Heat-bath dynamics of the paths of a 4-state Markov chain

A doubly infinite sequence of the letters a, b, c, d is a stationary Markov chain, whose transition matrix is [[1,2,0,0], [1,0,1,1], [1,0,1,1], [0,1,1,1]]/3. At rate 1 each site is redrawn given all the others. Bound the generator's gap Δ in equilibrium.

All bounds are rounded outwards (lower ones down, upper ones up). The percentage width comes from the printed bounds, as does the percentage after “at least”, which is rounded down.

Minus the generator is H = Σhᵢ, with projectors hᵢ = 1 − (conditional average over site i). In each context, with a dot for that site, the odds of a:b:c:d are
1:2:0:0 in a·a
1:0:1:0 in b·a c·a
2:0:0:1 in b·b c·b
0:0:1:1 in b·c b·d c·c c·d
0:1:1:0 in d·a
0:1:1:1 in d·c d·d
Elsewhere its value is forced.
The moves connect all fillings of 4 or more sites, so only constants are invariant.

Path coupling gives Δ ≥ κ if a one-site difference between two copies always heals faster, by κ, than it spreads. The same update rule extends to forbidden configurations, so the copies may pass through those. The difference heals at rate 1, and spreads at the total variation by which it shifts a neighbour's law. When the site beyond is a, b, c, d, that is:
difference | left | right | worst total
a/b | 2/3, 1/2, 1/2, 1 | 2/3, 1/3, 1, 1 | 2
a/c | 1/3, 1/2, 1/2, 1/3 | 2/3, 1/3, 1, 1 | 3/2
a/d | 1/3, 1/2, 1/2, 1/3 | 1/2, 1, 2/3, 2/3 | 3/2
b/c | 1, 2/3, 2/3, 2/3 | 0, 0, 0, 0 | 1
b/d | 1, 2/3, 2/3, 2/3 | 1/2, 2/3, 1/3, 1/3 | 5/3
c/d | 0, 0, 0, 0 | 1/2, 2/3, 1/3, 1/3 | 2/3
So κ = 1 − 2 = −1, which fails.

H² is H plus anticommutators, and only nearby ones can be negative. They obey {hᵢ,hⱼ} ≥ −c(hᵢ + hⱼ), with c the largest canonical correlation below 1 between the two sites, given the rest. The leading cases, one for each nonzero value:
context | joint weights | c²
a··a | [[1,2,0,0], [2,0,2,0], [0,0,0,0], [0,0,0,0]] | 11/18
a··b | [[1,0,0,0], [2,0,0,1], [0,0,0,0], [0,0,0,0]] | 1²/(1·3·3·1) = 1/9
b··a | [[1,2,0,0], [0,0,0,0], [1,0,1,0], [0,1,1,0]] | 144x² − 76x + 9 = 0, x = (19 + √37)/72
b··b | [[2,0,0,0], [0,0,0,0], [2,0,0,1], [0,0,0,1]] | 1/2
d··b | [[0,0,0,0], [2,0,0,1], [2,0,0,1], [0,0,0,1]] | 2/9
So c ≤ 0.782: H² ≥ (1 − 2c)H has coefficient −0.564 and fails.

The transfer matrix on a, b, c, d is [[1,2,0,0], [1,0,1,1], [1,0,1,1], [0,1,1,1]]/3. From (3x + 1)x(3x − 1)(x − 1) = 0 its top eigenvalue is 1, with eigenvector (1, 1, 1, 1). So P(aa) = 1/12, P(ab) = 1/6, P(ba) = 1/12, P(bc) = 1/12, P(bd) = 1/12, P(ca) = 1/12, P(cc) = 1/12, P(cd) = 1/12, P(db) = 1/12, P(dc) = 1/12, P(dd) = 1/12.

Upper bounds. A test function Σₓe^(ikx)uₓ gives Δ ≤ f/S, its Dirichlet form over its variance, per site. Below, [w] is 1 where the string w occurs and 0 elsewhere. For u = [b] at k = π, f sums probability × rate × |change|² over one direction of each move that contributes: a(b→a)a 1/18 × 1/3 × 1; d(c→b)a 1/36 × 1/2 × 1; d(c→b)c 1/36 × 1/3 × 1; d(c→b)d 1/36 × 1/3 × 1; d(d→b)c 1/36 × 1/3 × 1; d(d→b)d 1/36 × 1/3 × 1. S is the Fourier sum of the covariances at all distances. The best few distinct bounds from each length of string, with k the best multiple of π/2 or π/3 for each u:
u | mean | covariance at distance 0, 1, … | k | S | f | Δ ≤
[b] | 1/4 | 3/16, −1/16, 1/48 | π | 3/8 | 5/72 | 5/27
[a] − [b] | 0 | 1/2, −1/6, 1/18 | π | 1 | 41/216 | 41/216
[a] − [d] | 0 | 1/2, 1/6, 1/18 | 0 | 1 | 31/108 | 31/108
[b] − [d] | 0 | 1/2, −1/12, 1/12 | π | 7/8 | 17/72 | 17/63
[ab] | 1/6 | 5/36, −1/36, 1/108 | π | 2/9 | 1/18 | 1/4
[ba] | 1/12 | 11/144, −1/144, 5/432 | π | 17/144 | 7/108 | 28/51
Optimizing u on 2, 3, 4, 5 sites (7, 19, 52, 142 parameters, 0.08 s) gives Δ ≤ 0.112, 0.0858, 0.0814, 0.0803 at k = π.

Lower bounds. Let εₘ be the least nonzero level of m consecutive terms with the worst fixed boundary. Terms more than 1 apart commute, so their products are ≥ 0, and ‖h‖ ≤ 1. Squaring the block and adding its translates, as Knabe did, then gives Δ ≥ (mεₘ − 1)/(m − 1), which no length below makes positive. A semidefinite program also finds a γ for which H² − γH splits into positive m-term pieces and positive distant products, so Δ ≥ γ.
m | largest matrix | εₘ ≥ | that boundary | unknowns in the program | γ | seconds
2 | 7 | 0.2182 | a…a | 16 | fails (≈ −0.46) | 0.03
3 | 19 | 0.0915 | b…c | 180 | fails (≈ −0.0059) | 0.1
4 | 51 | 0.0226 | a…c | 1535 | 0.0507 | 2
5 | 139 | 0.0314 | a…c | – | not run | 0.09

So 0.0507 ≤ Δ ≤ 0.0803, a width of 37% of the upper bound. The level ε₅ ≤ 0.0315, with 13, 33, 32, 18, 4% of its energy on successive terms (averaged over its degenerate states), lies at least 37% below Δ: the ends put it inside the bulk gap.